LiBe⁶⁺ at a bond length of 2, 4fδ state: a lower bound for an excited state, by cutting at its nodes

An electron moves around two fixed nuclei on the z axis: A, of charge 4, at z = −1, and B, of charge 3, at z = 1. Its distances are a from A and b from B. In atomic units, without the constant Coulomb energy between A and B,
  H = −∇²/2 + V, with V = −4/a − 3/b.
Use the prolate spheroidal coordinates λ = (a + b)/2 and μ = (a − b)/2, and let p = λ² − μ², so that λ ≥ 1, −1 ≤ μ ≤ 1 and V = μ/p − 7λ/p. The eigenfunctions with angular momentum 2 about the axis can be taken to be (x + iy)² times a function of λ times a function of μ. E is the energy of the one with no nodes in λ and one node in μ, named here by its united-atom limit. Numerically, E ≈ −1.49347 (computed). The task is to prove E ≥ −1.496 without a basis set.

With the factor (x + iy)² taken out, 2p(H + 1.496) acts as the sum of
  L = −(λ² − 1)∂²/∂λ² − 6λ∂/∂λ + 2.992λ² − 14λ and
  M = −(1 − μ²)∂²/∂μ² + 6μ∂/∂μ + 2μ − 2.992μ².
Let F be L's eigenvalue with no nodes, and G be M's with one node. If −1.496 is replaced by a higher energy, F + G falls, because p > 0, and it vanishes at E. So the claim is that F + G ≥ 0. Numerically F ≈ −4.9686 and G ≈ 4.9976, so the two lower bounds can afford to lose 0.0290 between them.

To bound an eigenvalue with n nodes, cut the range at any n points. Vanishing there is n conditions, so by the min–max principle the eigenvalue is at least the lowest of the pieces' own lowest eigenvalues, for functions that vanish at the cuts. Nothing is lost if the cuts are at the true nodes. By Barta's inequality, a piece's lowest eigenvalue is at least the infimum of w = Lφ/φ, or Mφ/φ, for any smooth φ that is positive inside it. Take φ to be exp(−S) times a factor that vanishes at the cuts, with separate coefficients in S on each piece. Each round works on one variable, and first tries moving its cuts, if any are free to move. If there are none, or that wins back too little of the loss, it adds a term instead. The terms to try are drawn at random from a short list, with some constants sized from the computed mean of λ. They are judged by the total over the pieces, since moving the cuts can share out a gain. Optimized values are only computed. The losses come from the printed numbers, as does the final percentage, which is rounded up.

λ needs no cut.
On λ ≥ 1, with φ = exp(−αλ),
  w = −α²(λ² − 1) + (6α − 14)λ + 2.992λ².
The best choice is α ≈ 1.37, for which inf w ≈ −5.61.

First cut μ at the node of the united atom's spherical harmonic, μ = 0.
On −1 ≤ μ ≤ 0, with φ = −μ exp(−αμ),
  w = 2α(1 − μ²)/μ + 6 − α²(1 − μ²) + (2 − 6α)μ − 2.992μ².
The best choice is α ≈ 0.000, for which inf w ≈ 1.0.
On 0 ≤ μ ≤ 1, with φ = μ exp(−αμ),
  w = 2α(1 − μ²)/μ + 6 − α²(1 − μ²) + (2 − 6α)μ − 2.992μ².
The best choice is α ≈ 0.000, for which inf w ≈ 5.0.

Round 1. The bounds lose 0.64 on F and 4.0 on G, so work on G. The lowest piece is −1 ≤ μ ≤ 0. A piece's level rises as it shrinks, so adjust the cut numerically, towards equal bounds. Rounded, the new cut is at μ = −0.08, and inf w on the pieces is 2.98 and 3.11.

Round 2. The bounds lose 0.64 on F and 2.0 on G, so work on G. An attempt to move the cut gains little. The piece whose bound is furthest below its own computed level is −0.08 ≤ μ ≤ 1, where the best S is about 0.242μ, for which w is 6.0, 5.9, 5.3, 4.6 and 3.7 at μ = 0, 0.2, 0.5, 0.7 and 0.9. Try another term in S:
  term | inf w on each piece
  μ² | 4.789, 5.147
  μ³ | 4.639, 4.918
  1/(2 + μ) | 4.655, 5.051
Keep μ², which has the highest total, so that S = αμ + βμ².

Round 3. The bounds lose 0.64 on F and 0.21 on G, so work on F. The best S is about 1.37λ, for which w is −3.13, −5.08, −5.05, 15.08 and 142.07 at λ = 1.1, 1.9, 3.3, 6.9 and 14.1. Try another term in S:
  term | inf w
  1/λ | −5.294
  ln(3 + λ) | −5.261
  λ² | not tried, as it would send w to −∞ for large λ
  ln(1 + λ) | −5.068
Keep ln(1 + λ), so that S = αλ + β ln(1 + λ).

Round 4. The bounds lose 0.099 on F and 0.21 on G, so work on G. The lowest piece is −1 ≤ μ ≤ −0.08. A piece's level rises as it shrinks, so adjust the cut numerically, towards equal bounds. Rounded, the new cut is at μ = −0.09464, and inf w on the pieces is 4.9932 and 4.9932.

Round 5. The bounds lose 0.099 on F and 0.0044 on G, so work on F. The best S is about 1.7297λ − 1.25 ln(1 + λ), for which w is −4.503, −5.008, −4.936, −3.263 and 1.325 at λ = 1.1, 1.9, 3.3, 6.9 and 14.1. Try another term in S:
  term | inf w
  1/(1 + λ) | −4.9704
  1/λ | −5.0039
  λ³ | not tried, as it would send w to −∞ for large λ
  ln(λ) | −4.9850
Keep 1/(1 + λ), so that S = αλ + β ln(1 + λ) + γ/(1 + λ).

The bounds are now about −4.9704 and 4.9932, whose sum is safely positive. So it is enough to prove F ≥ −4.98 and G ≥ 4.98. On each piece, try subsets of the terms, and keep the fewest that leave room for rounding. Round their coefficients one at a time, optimizing the rest again. With these rounded coefficients, each piece's inequality is one for a polynomial on an interval, and is proved by Bernstein subdivision:
  λ ≥ 1: φ = exp(−S) with S = 1.713λ − 0.9 ln(1 + λ) + 1/(1 + λ) gives w ≥ −4.98
  −1 ≤ μ ≤ −0.09464: φ = (−0.09464 − μ) exp(−S) with S = 0.25μ − 0.16μ² gives w ≥ 4.98
  −0.09464 ≤ μ ≤ 1: φ = (0.09464 + μ) exp(−S) with S = 0.256μ − 0.17μ² gives w ≥ 4.98
Hence F + G ≥ 0, and E ≥ −1.496, which is within 0.17% of the computed E.